From DG towards DQG, one inequality at a time: HNO⁻ with N–O at 2.6 Å, (7e, 6o)

The model geometry is Cs, with these bond lengths in Å: N–O 1.30; N–H 1.09. Angle: H–N–O 107°. From there N–O is set to 2.6 Å, the pieces moving rigidly. H is the Coulomb Hamiltonian of 7 electrons in the 6 natural orbitals of a ²A″ CASSCF/cc-pVDZ solution, with 5 inner orbitals (5 a′) kept full. This finite model is defined by its integrals in double precision, and its lower bounds say nothing about the continuum.

Orbitals (Cs labels; main atomic weights):
1 (a″): O 2pπ
2 (a′): σ(N–H); N 2p 56%, H 1s 40%
3 (a′): σ(N–O); N 2p 55%, O 2p 44%
4 (a″): N 2pπ
5 (a′): σ*(N–O); O 2p 56%, N 2p 44%
6 (a′): σ*(N–H); H 1s 56%, N 2p 34%

The determinant Φ with occupations |222100⟩ and unpaired spins up lies at −129.5102 hartree. E is H's lowest doublet eigenvalue, in millihartree (mEh) from there, and −E will be called the correlation energy. Starting from the DG lower bound, how much does each short violated inequality of type Q buy?

Energy bounds are rounded outwards (lower ones down, upper ones up). The gaps and percentages that follow come from the printed numbers.

⟨H⟩ is linear in the one- and two-electron density matrices (the moments), so its minimum under conditions that every state obeys is a lower bound, here certified in interval arithmetic. The minimizing moments are called the optimum. With annihilators a, occupations n = a†a and their total N, ⟨B†B⟩ ≥ 0 for any linear combination B of monomials aa (D), a†a† (Q) or a†a (G). With S_z = S = 1/2, the sum rules are ⟨X(N↑ − 4)⟩ = ⟨X(N↓ − 3)⟩ = ⟨XS₊⟩ = 0 for X = 1 or a†a.

Full CI (102 ²A″ functions) gives a state Ψ with the leading weights |222100⟩ 0.590, |220120⟩ 0.229, |221110⟩ 0.157, |202102⟩ 0.0083, |200122⟩ 0.0035, |211111⟩ 0.0034 and occupations 1.996, 1.965, 1.368, 1.002, 0.634, 0.035. With such a weight, Φ may lie well above the Hartree–Fock determinant, which would make relative gaps look smaller. Another doublet lies only about 8.7 mEh higher, so an optimum may resemble a mixture of states more than Ψ. Ψ proves E ≤ −197.6 and is numerically exact, so a lower bound's gap to that is its own slack. DG gives E ≥ −273.9, a gap of 39% of the correlation energy, and DQG gives E ≥ −223.1 (13%, in 0.4 s). Each step below finds a few monomials that expose a violation in the last optimum, imposes the condition on all their combinations (a small block of its matrix), and minimizes again. Progress is given as a share of the way from DG to DQG. Moments are uncertified, and those of the DG optimum include the occupations 1.390, 1.959, 1.446, 1.160, 1.003, 0.041.

Step 1. The optimum violates Q on orbital 1 [O 2pπ]. For B = a†₁↑a†₁↓, B†B = (1−n₁↑)(1−n₁↓) = 1 − n₁↑ − n₁↓ + n₁↑n₁↓ has the mean 0.001 in Ψ, but −0.111 in that optimum. Then E ≥ −260.5, up by 13.4, and 26% of the way.

Step 2. The optimum violates Q on orbitals 3 [σ(N–O)] and 5 [σ*(N–O)]. Take B₁ = a†₅↑a†₅↓ and B₂ = a†₃↑a†₃↓.
rounded mean of | Ψ | after step 1
B₁†B₁ = (1−n₅↑)(1−n₅↓) = 1 − n₅↑ − n₅↓ + n₅↑n₅↓ | 0.601 | 0.260
B₂†B₂ = (1−n₃↑)(1−n₃↓) = 1 − n₃↑ − n₃↓ + n₃↑n₃↓ | 0.234 | 0.111
B₁†B₂ = a₅↓a₅↑a†₃↑a†₃↓ = a†₃↑a†₃↓a₅↓a₅↑ | −0.374 | −0.248
In the last column the cross term's size exceeds the Cauchy–Schwarz limit √(0.260×0.111) = 0.170. For B = B₁ + B₂, ⟨B†B⟩ = 0.260 + 0.111 − 2×0.248 = −0.125, against 0.087 in Ψ. Then E ≥ −258.8, up by 1.7, and 30% of the way.

Step 3. The optimum violates Q on orbitals 3 [σ(N–O)] and 5 [σ*(N–O)]. For B = a†₃↓a†₅↑, B†B = (1−n₃↓)(1−n₅↑) = 1 − n₃↓ − n₅↑ + n₃↓n₅↑ has the mean 0.027 in Ψ, but −0.062 in that optimum. Then E ≥ −258.1, up by 0.7, and 31% of the way.

Step 4. The optimum violates Q on orbital 4 [N 2pπ]. For B = a†₄↑a†₄↓, B†B = (1−n₄↑)(1−n₄↓) = 1 − n₄↑ − n₄↓ + n₄↑n₄↓ has the rounded mean 0.000 in Ψ, but −0.066 in that optimum. Then E ≥ −255.1, up by 3.0, and 37% of the way.

Step 5. The optimum violates Q on orbitals 1 [O 2pπ], 3 [σ(N–O)] and 5 [σ*(N–O)]. Take B₁ = a†₃↓a†₅↑ and B₂ = a†₁↑a†₁↓.
rounded mean of | Ψ | after step 4
B₁†B₁ = (1−n₃↓)(1−n₅↑) = 1 − n₃↓ − n₅↑ + n₃↓n₅↑ | 0.027 | 0.000
B₂†B₂ = (1−n₁↑)(1−n₁↓) = 1 − n₁↑ − n₁↓ + n₁↑n₁↓ | 0.001 | 0.000
B₁†B₂ = a₅↑a₃↓a†₁↑a†₁↓ = a†₁↑a†₁↓a₅↑a₃↓ | 0.004 | −0.100
In the last column B₁ has a mean square of about zero, which by Cauchy–Schwarz leaves no room for such a cross term. For B = B₁ + B₂, ⟨B†B⟩ = 0.000 + 0.000 − 2×0.100 = −0.200, against 0.036 in Ψ. Then E ≥ −254.2, up by 0.9, and 39% of the way.

Step 6. The optimum violates Q on orbitals 1 [O 2pπ], 3 [σ(N–O)] and 5 [σ*(N–O)]. Take B₁ = a†₁↓a†₅↑ and B₂ = a†₁↑a†₃↓.
rounded mean of | Ψ | after step 5
B₁†B₁ = (1−n₁↓)(1−n₅↑) = 1 − n₁↓ − n₅↑ + n₁↓n₅↑ | 0.001 | 0.119
B₂†B₂ = (1−n₁↑)(1−n₃↓) = 1 − n₁↑ − n₃↓ + n₁↑n₃↓ | 0.000 | 0.104
B₁†B₂ = a₅↑a₁↓a†₁↑a†₃↓ = a†₁↑a†₃↓a₅↑a₁↓ | 0.000 | −0.210
In the last column the cross term's size exceeds the Cauchy–Schwarz limit √(0.119×0.104) = 0.111. For B = B₁ + B₂, ⟨B†B⟩ = 0.119 + 0.104 − 2×0.210 = −0.197, against 0.001 in Ψ. Then E ≥ −252.5, up by 1.7, and 42% of the way.

Step 7. The optimum violates Q on orbitals 1 [O 2pπ] and 4 [N 2pπ]. Take B₁ = a†₁↓a†₄↑ and B₂ = a†₄↑a†₄↓.
rounded mean of | Ψ | after step 6
B₁†B₁ = (1−n₁↓)(1−n₄↑) = 1 − n₁↓ − n₄↑ + n₁↓n₄↑ | 0.000 | 0.143
B₂†B₂ = (1−n₄↑)(1−n₄↓) = 1 − n₄↑ − n₄↓ + n₄↑n₄↓ | 0.000 | 0.000
B₁†B₂ = (1 − n₄↑)a†₄↓a₁↓ | 0.000 | 0.125
In the last column B₂ has a mean square of about zero, which by Cauchy–Schwarz leaves no room for such a cross term. For B = B₁ − B₂, ⟨B†B⟩ = 0.143 + 0.000 − 2×0.125 = −0.107, against 0.000 in Ψ. Then E ≥ −250.6, up by 1.9, and 46% of the way.

Step 8. The optimum violates Q on orbitals 3 [σ(N–O)] and 5 [σ*(N–O)]. For B = a†₃↑a†₅↑, B†B = (1−n₃↑)(1−n₅↑) = 1 − n₃↑ − n₅↑ + n₃↑n₅↑ has the mean 0.001 in Ψ, but −0.068 in that optimum. Then E ≥ −250.0, up by 0.6, and 47% of the way.

Step 9. The optimum violates Q on orbitals 3 [σ(N–O)] and 5 [σ*(N–O)]. For B = a†₃↑a†₅↓, B†B = (1−n₃↑)(1−n₅↓) = 1 − n₃↑ − n₅↓ + n₃↑n₅↓ has the mean 0.029 in Ψ, but −0.039 in that optimum. Then E ≥ −249.6, up by 0.4, and 48% of the way.

Step 10. The optimum violates Q on orbitals 1 [O 2pπ], 3 [σ(N–O)] and 5 [σ*(N–O)]. Take B₁ = a†₃↑a†₅↓ and B₂ = a†₁↑a†₁↓.
rounded mean of | Ψ | after step 9
B₁†B₁ = (1−n₃↑)(1−n₅↓) = 1 − n₃↑ − n₅↓ + n₃↑n₅↓ | 0.029 | 0.000
B₂†B₂ = (1−n₁↑)(1−n₁↓) = 1 − n₁↑ − n₁↓ + n₁↑n₁↓ | 0.001 | 0.000
B₁†B₂ = a₅↓a₃↑a†₁↑a†₁↓ = a†₁↑a†₁↓a₅↓a₃↑ | 0.005 | 0.101
In the last column B₁ has a mean square of about zero, which by Cauchy–Schwarz leaves no room for such a cross term. For B = B₁ − B₂, ⟨B†B⟩ = 0.000 + 0.000 − 2×0.101 = −0.202, against 0.020 in Ψ. Then E ≥ −247.7, up by 1.9, and 52% of the way.

Some later steps, taken in the same way:
step | type | the block's lowest eigenvalue | E ≥ | of the way | gap over −E
15 | Q | −0.054 | −243.4 | 60% | 23%
20 | Q | −0.072 | −238.8 | 69% | 21%
30 | Q | −0.034 | −231.9 | 83% | 17%
40 | Q | −0.021 | −229.4 | 88% | 16%

At step 10, withdrawing the block of step 1, 2, 3, 4, 5, 6, 7, 8, 9 or 10 would cost under 0.1, 1.1, under 0.1, under 0.1, 4.0, 3.2, 1.9, 0.4, under 0.1 or 1.9 mEh. After step 40, the whole matrix still has an eigenvalue of −0.069 in Q.